Heisenberg network of seven spins with a staggered mode

With Pauli matrices X, Y, Z, and no cut-off on the quanta, whose energy is the unit,
H = h + a†a + gV(a + a†), g = 0.2,
h = X₁X₂ + Y₁Y₂ + Z₁Z₂ + X₂X₃ + Y₂Y₃ + Z₂Z₃ + X₂X₄ + Y₂Y₄ + Z₂Z₄ + X₃X₄ + Y₃Y₄ + Z₃Z₄ + X₃X₆ + Y₃Y₆ + Z₃Z₆ + X₃X₇ + Y₃Y₇ + Z₃Z₇ + X₄X₅ + Y₄Y₅ + Z₄Z₅ + X₅X₆ + Y₅Y₆ + Z₅Z₆,
V = Z₁ − Z₂ + Z₃ + Z₄ − Z₅ − Z₆ − Z₇.
Enclose the lowest energy E.

Bounds are rounded outwards (lower ones down, upper ones up). Gaps come from the printed numbers.

h has the lowest level −12.136. With |A|² = A†A, dropping |a + gV|² leaves h − 0.04V² ≥ −12.591, where
V² = 7 − 2(Z₁Z₂ − Z₁Z₃ − Z₁Z₄ + Z₁Z₅ + Z₁Z₆ + Z₁Z₇ + Z₂Z₃ + Z₂Z₄ − Z₂Z₅ − Z₂Z₆ − Z₂Z₇ − Z₃Z₄ + Z₃Z₅ + Z₃Z₆ + Z₃Z₇ + Z₄Z₅ + Z₄Z₆ + Z₄Z₇ − Z₅Z₆ − Z₅Z₇ − Z₆Z₇).
The bound ignores the commutators
C = [h, V] = 4i(X₁Y₂ − Y₁X₂ − X₂Y₃ + Y₂X₃ − X₂Y₄ + Y₂X₄ + X₃Y₆ − Y₃X₆ + X₃Y₇ − Y₃X₇ + X₄Y₅ − Y₄X₅),
D = [V, C] = −16(X₁X₂ + Y₁Y₂ + X₂X₃ + Y₂Y₃ + X₂X₄ + Y₂Y₄ + X₃X₆ + Y₃Y₆ + X₃X₇ + Y₃Y₇ + X₄X₅ + Y₄Y₅),
C†C = 192 − 32(Z₁Z₂ − X₁X₃ − Y₁Y₃ − X₁X₄ − Y₁Y₄ + Z₂Z₃ + Z₂Z₄ − X₂X₅ − Y₂Y₅ − X₂X₆ − Y₂Y₆ − X₂X₇ − Y₂Y₇ − X₃X₄ − Y₃Y₄ + Z₃Z₆ + Z₃Z₇ + Z₄Z₅ − X₆X₇ − Y₆Y₇) + 32(X₁Y₂X₃Y₆ − X₁Y₂Y₃X₆ − Y₁X₂X₃Y₆ + Y₁X₂Y₃X₆ + X₁Y₂X₃Y₇ − X₁Y₂Y₃X₇ − Y₁X₂X₃Y₇ + Y₁X₂Y₃X₇ + X₁Y₂X₄Y₅ − X₁Y₂Y₄X₅ − Y₁X₂X₄Y₅ + Y₁X₂Y₄X₅ − X₂Y₃X₄Y₅ + X₂Y₃Y₄X₅ + Y₂X₃X₄Y₅ − Y₂X₃Y₄X₅ − X₂X₃Y₄Y₆ + X₂Y₃Y₄X₆ + Y₂X₃X₄Y₆ − Y₂Y₃X₄X₆ − X₂X₃Y₄Y₇ + X₂Y₃Y₄X₇ + Y₂X₃X₄Y₇ − Y₂Y₃X₄X₇ + X₃X₄Y₅Y₆ − X₃Y₄X₅Y₆ − Y₃X₄Y₅X₆ + Y₃Y₄X₅X₆ + X₃X₄Y₅Y₇ − X₃Y₄X₅Y₇ − Y₃X₄Y₅X₇ + Y₃Y₄X₅X₇).

Eigenstates have ⟨[H, Va]⟩ = ⟨(C − V)a − gV²⟩ = 0. Adding cg times this and its adjoint turns the square into |a + g(1 − c)V − gcC|², and leaves h − g²[(1 + c²)V² − c(1 − c)D + c²C†C]. Its lowest level, a lower bound on E for any c, is at least −12.488 at c = 0.03, −12.435 at 0.05, −12.362 at 0.1, −12.372 at 0.15 and −12.468 at 0.2 (near the best of eleven values tried, 60 ms in all). For c = 0.1 the operator is
h − 0.0404V² + 0.0036D − 0.0004C†C.

The adiabatic bound works with the coordinate q = (a + a†)/2 instead. The zero-point energy of an oscillator of frequency κ gives a†a ≥ (1 − κ²)q² − (1 − κ)/2, and what is left can be minimized at each q. The lowest level of h + 0.4qV is concave in q, so it lies above its chords, and its slope is at most 2.8 in size. At q = 0, ±0.2, …, ±1.6 it is at least −12.137, −12.197, −12.29, −12.415, −12.571, −12.757, −12.97, −13.208, −13.471. With κ = 0.6 the worst piece is −12.04 − 0.625q + 0.64q² − 0.2, at q ≈ 0.488, so E ≥ −12.393. A finer and wider grid gives −12.383 at κ = 0.65, and a coherent state at q = 0.2 gives E ≤ −12.156.

Ritz gives −12.228 with 1 quantum, −12.2434 with 2 and −12.246560 with 4. From below, E ≥ x if every 128×128 pivot Fₙ = h + n − x − (n + 1)g²VFₙ₊₁⁻¹V is positive, where a completed square shows Fₙ ≥ n/2 for large n. With that and Ritz at 20 quanta, E is in [−12.2466259, −12.2466258] (0.4 s). Relative to the shift from h's level (≈ 0.111) the gaps are 310% (square), 104% (commutator) and 123% (adiabatic).

uncertified means | h | V² | D | C†C
lowest level at c = 0 | −12.09 | 12.59 | 97.93 | 290.86
at c = 0.1 | −12.10 | 12.24 | 96.68 | 293.68
Ritz state, with ⟨a†a⟩ ≈ 0.066 | −12.04 | 11.48 | 95.07 | 310.83

As g varies, with the lower bounds on the left:
g | square | commutator (c) | adiabatic (κ) | E | coherent state
0.05 | −12.162 | −12.149 (0.1) | −12.171 (0.96) | [−12.142, −12.141] | −12.136
0.1 | −12.242 | −12.187 (0.1) | −12.221 (0.88) | [−12.161, −12.160] | −12.139
0.15 | −12.381 | −12.255 (0.1) | −12.289 (0.8) | [−12.193, −12.192] | −12.144
0.2 | −12.591 | −12.362 (0.1) | −12.383 (0.65) | [−12.247, −12.246] | −12.156
0.3 | −13.334 | −12.807 (0.1) | −12.780 (0.2) | [−12.527, −12.526] | −12.336
0.4 | −14.992 | −14.398 (0.1) | −14.583 (0.05) | [−14.168, −14.167] | −14.092